An exotic atom with one τ⁻, one π⁻ and one μ⁻ around a charge 10

One τ⁻, one π⁻ and one μ⁻, with masses rounded to 17, 4/3 and 1, move in the continuum around a fixed point charge, with Coulomb forces alone: H = Σ (pᵢ²/(2mᵢ) − 10/rᵢ) + Σ 1/rᵢⱼ. Bound the lowest energy E.

Final and intermediate bounds are rounded outwards (lower ones down, upper ones up). Gaps come from the printed bounds.

1. No repulsion. The 1s orbitals have exponents 170, 40/3 and 10 and energies −850, −200/3 and −50, so E ≥ −850 − 200/3 − 50 = −2900/3 ≥ −966.67.

2. Pair projections. By Cauchy–Schwarz, 1/rᵢⱼ is at least 1/⟨rᵢⱼ⟩ times the projector on both being in 1s. For 1s exponents a and b, ⟨r⟩ = 3/(2a) + 3/(2b) − (3a² + 7ab + 3b²)/(2(a + b)³). With lengths in units of 1/10:
τ⁻π⁻: ⟨r⟩ = 3/34 + 3/(8/3) − (3·17² + 7·17·(4/3) + 3·(4/3)²)/(2·(55/3)³) ≤ 1.130, and 10/1.130 ≥ 8.849
τ⁻μ⁻: ⟨r⟩ = 3/34 + 3/2 − (3·17² + 7·17 + 3·1²)/(2·18³) ≤ 1.504, and 10/1.504 ≥ 6.648
π⁻μ⁻: ⟨r⟩ = 3/(8/3) + 3/2 − (3·(4/3)² + 7·(4/3) + 3·1²)/(2·(7/3)³) ≤ 1.930, and 10/1.930 ≥ 5.181
Leaving 1s costs at least 637.5 for τ⁻, 50 for π⁻ and 37.5 for μ⁻. The projectors commute, so it's enough to list the extra energy by how many of each species stay in 1s:
(1, 1, 1): 8.849 + 6.648 + 5.181 = 20.678
(1, 1, 0): 37.5 + 8.849 = 46.349
(1, 0, 1): 50 + 6.648 = 56.648
(0, 1, 1): 637.5 + 5.181 = 642.681
In all other cases the excitations alone cost more than the first row. The least is at (1, 1, 1), so E ≥ −2900/3 + 20.678 ≥ −945.99.

3. A trial state. The orbital e^(−ar) has ⟨p²⟩ = a² and ⟨1/r⟩ = a, and repels e^(−br) by ab(a² + 3ab + b²)/(a + b)³. Use e^(−170r) for τ⁻, e^(−12r) for π⁻ and e^(−8.6r) for μ⁻.
τ⁻: 170²/34 − 10·170 = −850
π⁻: 12²/(8/3) − 10·12 = −66
μ⁻: 8.6²/2 − 10·8.6 = −49.02
τ⁻π⁻: ⟨1/r⟩ = 170·12·(170² + 3·170·12 + 12²)/182³ ≤ 11.900
τ⁻μ⁻: ⟨1/r⟩ = 170·8.6·(170² + 3·170·8.6 + 8.6²)/178.6³ ≤ 8.562
π⁻μ⁻: ⟨1/r⟩ = 12·8.6·(12² + 3·12·8.6 + 8.6²)/20.6³ ≤ 6.229
E ≤ −850 − 66 − 49.02 + 11.900 + 8.562 + 6.229 ≤ −938.32.

Result: −945.99 ≤ E ≤ −938.32. The gap is 27.1% of the trial energy's rise above step 1, 28.35. The trial orbitals correspond to charges of about 10.0 for τ⁻, 9.00 for π⁻ and 8.60 for μ⁻. Each particle outside 1s adds at least 25.6 in step 2, where (1, 1, 0) is the cheapest of all cases, so their mean number in the ground state is at most 7.67/25.6 ≤ 0.30.

Second case. One τ⁻, one π⁻ and one μ⁻, with masses rounded to 17, 4/3 and 1, move in the continuum around a fixed point charge, with Coulomb forces alone: H = Σ (pᵢ²/(2mᵢ) − 12/rᵢ) + Σ 1/rᵢⱼ.

1. No repulsion. The 1s orbitals have exponents 204, 16 and 12 and energies −1224, −96 and −72, so E ≥ −1224 − 96 − 72 = −1392.

2. Pair projections. With lengths in units of 1/12:
τ⁻π⁻: ⟨r⟩ = 3/34 + 3/(8/3) − (3·17² + 7·17·(4/3) + 3·(4/3)²)/(2·(55/3)³) ≤ 1.130, and 12/1.130 ≥ 10.619
τ⁻μ⁻: ⟨r⟩ = 3/34 + 3/2 − (3·17² + 7·17 + 3·1²)/(2·18³) ≤ 1.504, and 12/1.504 ≥ 7.978
π⁻μ⁻: ⟨r⟩ = 3/(8/3) + 3/2 − (3·(4/3)² + 7·(4/3) + 3·1²)/(2·(7/3)³) ≤ 1.930, and 12/1.930 ≥ 6.217
Leaving 1s costs at least 918 for τ⁻, 72 for π⁻ and 54 for μ⁻.
(1, 1, 1): 10.619 + 7.978 + 6.217 = 24.814
(1, 1, 0): 54 + 10.619 = 64.619
(1, 0, 1): 72 + 7.978 = 79.978
(0, 1, 1): 918 + 6.217 = 924.217
In all other cases the excitations alone cost more than the first row. The least is at (1, 1, 1), so E ≥ −1392 + 24.814 ≥ −1367.19.

3. A trial state. Use e^(−204r) for τ⁻, e^(−14.4r) for π⁻ and e^(−11r) for μ⁻.
τ⁻: 204²/34 − 12·204 = −1224
π⁻: 14.4²/(8/3) − 12·14.4 = −95.04
μ⁻: 11²/2 − 12·11 = −71.5
τ⁻π⁻: ⟨1/r⟩ = 204·14.4·(204² + 3·204·14.4 + 14.4²)/218.4³ ≤ 14.279
τ⁻μ⁻: ⟨1/r⟩ = 204·11·(204² + 3·204·11 + 11²)/215³ ≤ 10.944
π⁻μ⁻: ⟨1/r⟩ = 14.4·11·(14.4² + 3·14.4·11 + 11²)/25.4³ ≤ 7.768
E ≤ −1224 − 95.04 − 71.5 + 14.279 + 10.944 + 7.768 ≤ −1357.54.

Result: −1367.19 ≤ E ≤ −1357.54. The gap is 28.0% of the trial energy's rise above step 1, 34.46. The trial orbitals correspond to charges of about 12.0 for τ⁻, 10.8 for π⁻ and 11.0 for μ⁻. Each particle outside 1s adds at least 39.8 in step 2, where (1, 1, 0) is the cheapest of all cases, so their mean number in the ground state is at most 9.65/39.8 ≤ 0.25.

Third case. One τ⁻, one π⁻ and one μ⁻, with masses rounded to 17, 4/3 and 1, move in the continuum around a fixed point charge, with Coulomb forces alone: H = Σ (pᵢ²/(2mᵢ) − 30/rᵢ) + Σ 1/rᵢⱼ.

1. No repulsion. The 1s orbitals have exponents 510, 40 and 30 and energies −7650, −600 and −450, so E ≥ −7650 − 600 − 450 = −8700.

2. Pair projections. With lengths in units of 1/30:
τ⁻π⁻: ⟨r⟩ = 3/34 + 3/(8/3) − (3·17² + 7·17·(4/3) + 3·(4/3)²)/(2·(55/3)³) ≤ 1.130, and 30/1.130 ≥ 26.54
τ⁻μ⁻: ⟨r⟩ = 3/34 + 3/2 − (3·17² + 7·17 + 3·1²)/(2·18³) ≤ 1.504, and 30/1.504 ≥ 19.94
π⁻μ⁻: ⟨r⟩ = 3/(8/3) + 3/2 − (3·(4/3)² + 7·(4/3) + 3·1²)/(2·(7/3)³) ≤ 1.930, and 30/1.930 ≥ 15.54
Leaving 1s costs at least 5737.5 for τ⁻, 450 for π⁻ and 337.5 for μ⁻.
(1, 1, 1): 26.54 + 19.94 + 15.54 = 62.02
(1, 1, 0): 337.5 + 26.54 = 364.04
(1, 0, 1): 450 + 19.94 = 469.94
(0, 1, 1): 5737.5 + 15.54 = 5753.04
In all other cases the excitations alone cost more than the first row. The least is at (1, 1, 1), so E ≥ −8700 + 62.02 ≥ −8638.0.

3. A trial state. Use e^(−510r) for τ⁻, e^(−38r) for π⁻ and e^(−29r) for μ⁻.
τ⁻: 510²/34 − 30·510 = −7650
π⁻: 38²/(8/3) − 30·38 = −598.5
μ⁻: 29²/2 − 30·29 = −449.5
τ⁻π⁻: ⟨1/r⟩ = 510·38·(510² + 3·510·38 + 38²)/548³ ≤ 37.65
τ⁻μ⁻: ⟨1/r⟩ = 510·29·(510² + 3·510·29 + 29²)/539³ ≤ 28.84
π⁻μ⁻: ⟨1/r⟩ = 38·29·(38² + 3·38·29 + 29²)/67³ ≤ 20.49
E ≤ −7650 − 598.5 − 449.5 + 37.65 + 28.84 + 20.49 ≤ −8611.0.

Result: −8638.0 ≤ E ≤ −8611.0. The gap is 30.3% of the trial energy's rise above step 1, 89. The trial orbitals correspond to charges of about 30.0 for τ⁻, 28.5 for π⁻ and 29.0 for μ⁻. Each particle outside 1s adds at least 302 in step 2, where (1, 1, 0) is the cheapest of all cases, so their mean number in the ground state is at most 27/302 ≤ 0.090.